12 repelling beads joined by 14 springs

Classical beads a to l move in a plane. Each of the springs ab, bc, bd, cd, ch, cl, de, dk, ef, eh, ej, fg, fh, hi has the energy r²/2, and each of the 66 pairs of beads adds 1/r, r being their distance. Springs can cross. Enclose the lowest energy E₀.

Bounds are rounded outwards (lower ones down, upper ones up), the best c down, and energies in other dimensions up. Unless stated otherwise, gaps come from the printed bounds.

For any w > 0, 1/r ≥ m(w) − wr²/2 with m = (3/2)w^(1/3), and equality at w = 1/r³. Giving each pair a weight w leaves Σ m(w) plus a quadratic form in the positions, with the matrix Ω = L − L(w), where L is the springs' graph Laplacian and L(w) that of the weights. So Ω ⪰ 0 proves E₀ ≥ Σ m(w).

Equal weights. The degrees are 1, 3, 4, 4, 4, 3, 1, 4, 1, 1, 1, 1, and det(λ − L) = λ(λ − 2)(λ² − 3λ + 1)(λ² − 5λ + 3)²(λ² − 6λ + 4)(λ² − 7λ + 5). Its lowest nonzero root, 0.382, must cover the eigenvalue 12w of L(w), so w = 0.03183 (rounded down) and E₀ ≥ 31.37.

Paths. There are 14, 22, 21, 8, 1 pairs at graph distances D = 1, 2, 3, 4, 5. Try w = c/D³. By Cauchy–Schwarz a pair's r² is at most D times the sum of r² along a shortest path, so it loads each spring there by c/D², shared equally among such paths. The loads, divided by c, are
ch de: 1 + 5/4 + (15/2)/9 + 4/16 + (1/2)/25 = 3.3533
cl dk ej hi: 1 + 3/4 + 5/9 + 2/16 = 2.4306
bc bd ef fh: 1 + 3/4 + (7/2)/9 + 2/16 + (1/2)/25 = 2.2839
ab fg: 1 + 2/4 + 4/9 + 3/16 + 1/25 = 2.1719
cd eh: 1 + 3/4 + 3/9 + 1/16 = 2.1458
Loads up to 1 keep Ω ⪰ 0, so c ≈ 0.2982. The unrounded c gives m ≈ 1.0021, 0.5011, 0.3340, 0.2505, 0.2004 and E₀ ≥ 34.27. Testing Ω directly allows c = 0.4235, for 38.52.

Free weights. E is convex in the Gram matrix of the beads, so its minimum in 11 dimensions is easy to find, and its unrounded distances give the best w, here rounded down.
pairs | D | r | w | m | r in 2D
ab fg | 1 | 1.308 | 0.446 | 1.14605 | 1.31
bc bd ef fh | 1 | 1.334 | 0.421 | 1.12422 | 1.33
cd eh | 1 | 1.291 | 0.464 | 1.16126 | 1.31
ch de | 1 | 1.680 | 0.21 | 0.89159 | 1.68
cl dk ej hi | 1 | 1.368 | 0.39 | 1.09592 | 1.36
ac ad eg gh | 2 | 2.559 | 0.0596 | 0.58592 | 2.55
be bh cf df | 2 | 2.849 | 0.0432 | 0.52632 | 2.91
bk bl fi fj | 2 | 2.104 | 0.107 | 0.71212 | 2.03
ce dh | 2 | 2.119 | 0.105 | 0.70765 | 2.13
ci dj ek hl | 2 | 2.568 | 0.059 | 0.58395 | 2.53
ck dl ei hj | 2 | 2.560 | 0.0595 | 0.58559 | 2.62
ae ah cg dg | 3 | 4.102 | 0.0144 | 0.36493 | 4.20
ak al gi gj | 3 | 2.893 | 0.0413 | 0.51849 | 2.75
bf | 3 | 3.911 | 0.0167 | 0.38341 | 4.00
bi bj fk fl | 3 | 3.759 | 0.0188 | 0.39885 | 3.86
cj di el hk | 3 | 3.359 | 0.0263 | 0.44608 | 3.38
ij kl | 3 | 3.627 | 0.0209 | 0.41318 | 3.84
il jk | 3 | 2.942 | 0.0392 | 0.50955 | 2.70
af bg | 4 | 5.202 | 0.0071 | 0.28830 | 5.31
ai aj gk gl | 4 | 4.864 | 0.00868 | 0.30827 | 5.04
ik jl | 4 | 4.670 | 0.00981 | 0.32111 | 4.69
ag | 5 | 6.500 | 0.00364 | 0.23074 | 6.62
Ω has the diagonal 0.295, 1.35, 2.148, 2.148, 2.148, 1.35, 0.295, 2.148, 0.22, 0.22, 0.22, 0.22, and exact elimination finds only the positive pivots 0.295, 0.311, 1.43, 0.344, 1.36, 1.17, 0.008, 0.04, 0.008, 0.001, 0.001. So E₀ ≥ 40.494. Weights of 14 digits (0.02 s) give 40.516, and with the best of 150 descents in 2D,
40.516 ≤ E₀ ≤ 40.548.

Relative to the upper bound, the gap is 23% with equal weights, 15% with paths, 5.0% with the best c and 0.079% with free weights. The relaxed optimum spans 3 dimensions (numerically), with Σx² = 37.7, 14.8, 2.56 along its principal axes. The trial has Σx² = 40.0, 16.5. Of the gap, from unrounded values, 10.7% is the quadratic form Ω, and the tangents lose 89.3%, led by the rows of il (24.5%), ak (18.0%) and bk (12.5%). The best energies found in 1D (61.774) and in 3D (40.517) obey the same bound.